Effective mass along ∇y from the ground state's density, in a rectangular lattice with plane group pg

In the infinite continuum, H = −∇² + (∇²√ρ)/√ρ has ground state √ρ, where

ρ = 1 − 0.2 C₁ + 0.9 C₂ − 0.3 C₃
C₁ = cos x
C₂ = sin x sin y
C₃ = cos x sin 2y

The coordinates are the phases of the reciprocal basis vectors, in which ∇² = ∂x² + 0.5∂y². For small k along ∇y the lowest band is φ|k|². Bound φ = m/m*, which is also a mean-field condensate's superfluid fraction at this density.

Bounds are rounded outwards (lower ones down, upper ones up). Percentages come from the printed numbers.

For periodic u, the state √ρ exp(iκ(y + u)) has energy κ²J, where J = ⟨ρ|∇(y + u)|²⟩ is a mean over the cell. The best u is exact to order κ², so φ = min J/0.5. Subdividing the cell proves 0.06 ≤ ρ ≤ 1.94, so φ ≥ 0.06. By Cauchy–Schwarz, any conserved current also gives a lower bound. A uniform one gives φ ≥ 1/⟨1/ρ⟩ ≥ 0.59, and straight streamlines (Leggett) the mean of each line's harmonic mean, φ ≥ 0.69. At fixed y, ρ averages to 1, so no u(y) improves on φ ≤ 1.

Any u has a residual r = ∇·ρ∇(y + u), and correcting it would lower J by exactly ⟨r (−∇·ρ∇)⁻¹ r⟩. Replacing ρ there by its extremes puts the minimum between J − R/0.06 and J − R/1.94, where R = ⟨r (−∇²)⁻¹ r⟩. These eleven waves are needed, with −∇²f = tf:

wave | t | mean square
f₁ = sin x cos y | 1.5 | 1/4
f₂ = cos x cos 2y | 3 | 1/4
f₃ = cos 2y | 2 | 1/2
f₄ = sin 2y | 2 | 1/2
f₅ = sin 2x sin y | 4.5 | 1/4
f₆ = sin 2x cos y | 4.5 | 1/4
f₇ = cos 2x cos 2y | 6 | 1/4
f₈ = cos 2x sin 2y | 6 | 1/4
f₉ = sin 4y | 8 | 1/2
f₁₀ = sin 2x sin 3y | 8.5 | 1/4
f₁₁ = cos 2x sin 4y | 12 | 1/4

∇y·∇C₁ = 0, ∇y·∇C₂ = 0.5 f₁ and ∇y·∇C₃ = f₂. So u = 0 has r = 0.45 f₁ − 0.3 f₂ and R = 0.45²×(1/4)/1.5 + 0.3²×(1/4)/3 ≈ 0.04125, giving −0.375 ≤ φ ≤ 0.958, which gains nothing from below. Next vary u in f₁ and f₂.

−∇·(C₁∇f₁) = (5/4) f₆
−∇·(C₂∇f₁) = (1/4) f₄ − (3/4) f₈
−∇·(C₃∇f₁) = (3/8) f₅ + (7/8) f₁₀
−∇·(C₁∇f₂) = f₃ + 2 f₇
−∇·(C₂∇f₂) = −(3/4) f₅ + (5/4) f₁₀
−∇·(C₃∇f₂) = f₉ + (3/2) f₁₁

With coefficients c₁ and c₂, J = 0.5 − 0.225 c₁ + 0.15 c₂ + 0.375 c₁² + 0.75 c₂². Near its minimum, u = 0.3 f₁ − 0.1 f₂ has J ≈ 0.459 and
r = −0.02 f₃ − 0.0675 f₄ − 0.03375 f₅ + 0.075 f₆ − 0.04 f₇ + 0.2025 f₈ − 0.03 f₉ + 0.19125 f₁₀ − 0.045 f₁₁.
Then R ≈ 0.00456 (its largest parts being 37% from f₈, 25% from f₄ and 24% from f₁₀), so 0.76 ≤ φ ≤ 0.92. The best u has the symmetry of ∇y·∇ρ, and all such waves up to a cutoff give:

symmetrized waves in u | J/0.5 ≤ | φ ≥ | φ ≤ | width/(1 − φ) | time
7 with t ≤ 3 | 0.92 | 0.79 | 0.92 | 134% | 1 ms
18 with t ≤ 8.5 | 0.907 | 0.877 | 0.906 | 30% | 1 ms
42 with t ≤ 18 | 0.9039 | 0.8959 | 0.9037 | 8.0% | 1 ms
94 with t ≤ 41.5 | 0.9030 | 0.9016 | 0.9030 | 1.4% | 5 ms
209 with t ≤ 96 | 0.902789 | 0.902699 | 0.902786 | 0.089% | 5 ms
421 with t ≤ 192 | 0.9027739 | 0.9027679 | 0.9027737 | 0.0060% | 19 ms

So 1.1076973 ≤ m*/m ≤ 1.1077045. Second order in ρ − 1 gives 1 − 0.04125/0.5, which is provably too high, by about 15% of 1 − φ. Along ∇x, φ lies in [0.7943, 0.7944], so that direction is heavier.

Changing the modulation gives:

ρ | second order | certified φ
1 − 0.1 C₁ + 0.45 C₂ − 0.15 C₃ | 0.9794 | [0.9787, 0.9788]
1 + 0.9 C₂ − 0.3 C₃ | 0.9175 | [0.9050, 0.9051]
1 − 0.2 C₁ − 0.3 C₃ | 0.9850 | [0.9844, 0.9845]
1 − 0.2 C₁ + 0.9 C₂ | 0.9325 | [0.9232, 0.9233]